Temple's inequality by Wick ordering in two dimensions

(a) A particle in two dimensions has H = −∇² + V with V = x⁴/4 + x²y²/2 + y⁴/2 + x² + xy + y² (ħ²/2m = 1). E₀ is its lowest energy. Enclose E₀ from the mean and variance of H in a Gaussian.
(b) As in (a), with V = x⁴ + x²y²/2 + y⁴/2 + x² + xy + y².
(c) As in (a), with V = 2x⁴ + x²y²/2 + y⁴/2 + x² + xy + y².

Bounds are rounded outwards (lower ones down, upper ones up), and energy variances are rounded up. Gaps and percentages come from the rounded numbers as printed.

(a) The ground state is unchanged by every reversal of coordinates that keeps V; let E₁ be the next such level. With V₀ = 9x²/4 + 9y²/4,
  V − V₀ = (1/4)(x² − 5/2)² + (1/2)(y² − 5/4)² + (1/2)(xy + 1)² − 91/32
V₀'s first such excited state is the one that grows as x² times its Gaussian, at 3/2 + 3/2 + 3 + 3 = 9, so E₁ ≥ 9 − 91/32 > 61/10 = ρ. If E₁ ≥ ρ, then (H − E₀)(H − ρ) ≥ 0, so a state of mean energy η < ρ and variance σ² gives Temple's bounds η − σ²/(ρ − η) ≤ E₀ ≤ η.

If a Gaussian φ² gives x the variance α, the Wick powers :x²: = x² − α, :x³: = x³ − 3αx and :x⁴: = x⁴ − 6αx² + 3α² are orthogonal, with ⟨(:xⁿ:)²⟩ = n!αⁿ. Mixed powers are their products. In them, the constant term of Hφ/φ is η and the rest gives σ².

Take φ = e^(−x²/2 − y²), with variances (1/2, 1/4). Then
  Hφ/φ = x⁴/4 + x²y²/2 + y⁴/2 + xy − 3y² + 3
    = (1/4):x⁴: + (1/2):x²y²: + (1/2):y⁴: + (7/8):x²: + :xy: − 2:y²: + 83/32
  σ² = (1/4)²(3/2) + (1/2)²(1/16) + (1/2)²(3/32) + (7/8)²(1/2) + (1/8) + 2²(1/8) ≤ 1.15
with 43% of that from :y²:. So η = 83/32 and E₀ ≥ 83/32 − 1.15/(61/10 − 83/32) = 40675/17952 > 2.265.

Take φ = e^(−5x²/8 − 3y²/4), with variances (2/5, 1/3). Then
  Hφ/φ = x⁴/4 + x²y²/2 + y⁴/2 − 9x²/16 + xy − 5y²/4 + 11/4
    = (1/4):x⁴: + (1/2):x²y²: + (1/2):y⁴: + (49/240):x²: + :xy: − (1/20):y²: + 1477/600
  σ² = (1/4)²(384/625) + (1/2)²(16/225) + (1/2)²(8/27) + (49/240)²(8/25) + (2/15) + (1/20)²(2/9) ≤ 0.278
with 48% of that from :xy:. So η = 1477/600 and E₀ ≥ 1477/600 − 0.278/(61/10 − 1477/600) > 2.385.

So 2.385 ≤ E₀ ≤ 2.462, a gap of 3.2% of the zero-point energy. Numerically (uncertified) E₀ ≈ 2.4282. On the same scale the lower bounds 2.265 and 2.385 miss it by 6.7% and 1.8%, and the upper bounds 2.594 and 2.462 by 6.8% and 1.4%.

(b) With V₀ = 9x²/4 + 9y²/4,
  V − V₀ = (x² − y²/4 − 5/8)² + (7/16)(y² − 25/14)² + (xy + 1/2)² − 57/28
V₀'s first such excited state is the one that grows as x² times its Gaussian, at 3/2 + 3/2 + 3 + 3 = 9, so E₁ ≥ 9 − 57/28 > 69/10 = ρ.

Take φ = e^(−x² − y²), with variances (1/4, 1/4). Then
  Hφ/φ = x⁴ + x²y²/2 + y⁴/2 − 3x² + xy − 3y² + 4
    = :x⁴: + (1/2):x²y²: + (1/2):y⁴: − (11/8):x²: + :xy: − (17/8):y²: + 45/16
  σ² = (3/32) + (1/2)²(1/64) + (1/2)²(3/32) + (11/8)²(1/8) + (1/16) + (17/8)²(1/8) ≤ 0.985
with 57% of that from :y²:. So η = 45/16 and E₀ ≥ 45/16 − 0.985/(69/10 − 45/16) = 67271/26160 > 2.571.

Take φ = e^(−7x²/8 − 3y²/4), with variances (2/7, 1/3). Then
  Hφ/φ = x⁴ + x²y²/2 + y⁴/2 − 33x²/16 + xy − 5y²/4 + 13/4
    = :x⁴: + (1/2):x²y²: + (1/2):y⁴: − (61/336):x²: + :xy: − (3/28):y²: + 3179/1176
  σ² = (384/2401) + (1/2)²(16/441) + (1/2)²(8/27) + (61/336)²(8/49) + (2/21) + (3/28)²(2/9) ≤ 0.347
with 46% of that from :x⁴:. So η = 3179/1176 and E₀ ≥ 3179/1176 − 0.347/(69/10 − 3179/1176) > 2.620.

So 2.620 ≤ E₀ ≤ 2.704, a gap of 3.1% of the zero-point energy. Numerically (uncertified) E₀ ≈ 2.6705. On the same scale the lower bounds 2.571 and 2.620 miss it by 3.7% and 1.9%, and the upper bounds 2.813 and 2.704 by 5.3% and 1.3%.

(c) With V₀ = 9x²/4 + 9y²/4,
  V − V₀ = 2(x² − y²/8 − 5/16)² + (15/32)(y² − 3/2)² + (xy + 1/2)² − 3/2
V₀'s first such excited state is the one that grows as x² times its Gaussian, at 3/2 + 3/2 + 3 + 3 = 9, so E₁ ≥ 9 − 3/2 = 15/2 = ρ.

Take φ = e^(−x² − y²), with variances (1/4, 1/4). Then
  Hφ/φ = 2x⁴ + x²y²/2 + y⁴/2 − 3x² + xy − 3y² + 4
    = 2:x⁴: + (1/2):x²y²: + (1/2):y⁴: + (1/8):x²: + :xy: − (17/8):y²: + 3
  σ² = 2²(3/32) + (1/2)²(1/64) + (1/2)²(3/32) + (1/8)²(1/8) + (1/16) + (17/8)²(1/8) ≤ 1.04
with 54% of that from :y²:. So η = 3 and E₀ ≥ 3 − 1.04/(15/2 − 3) = 623/225 > 2.768.

Take φ = e^(−x² − 3y²/4), with variances (1/4, 1/3). Then
  Hφ/φ = 2x⁴ + x²y²/2 + y⁴/2 − 3x² + xy − 5y²/4 + 7/2
    = 2:x⁴: + (1/2):x²y²: + (1/2):y⁴: + (1/6):x²: + :xy: − (1/8):y²: + 35/12
  σ² = 2²(3/32) + (1/2)²(1/36) + (1/2)²(8/27) + (1/6)²(1/8) + (1/12) + (1/8)²(2/9) ≤ 0.547
with 69% of that from :x⁴:. So η = 35/12 and E₀ ≥ 35/12 − 0.547/(15/2 − 35/12) > 2.797.

So 2.797 ≤ E₀ ≤ 2.917, a gap of 4.2% of the zero-point energy. Numerically (uncertified) E₀ ≈ 2.8812. On the same scale the lower bounds 2.768 and 2.797 miss it by 3.9% and 2.9%, and the upper bounds 3.000 and 2.917 by 4.1% and 1.2%.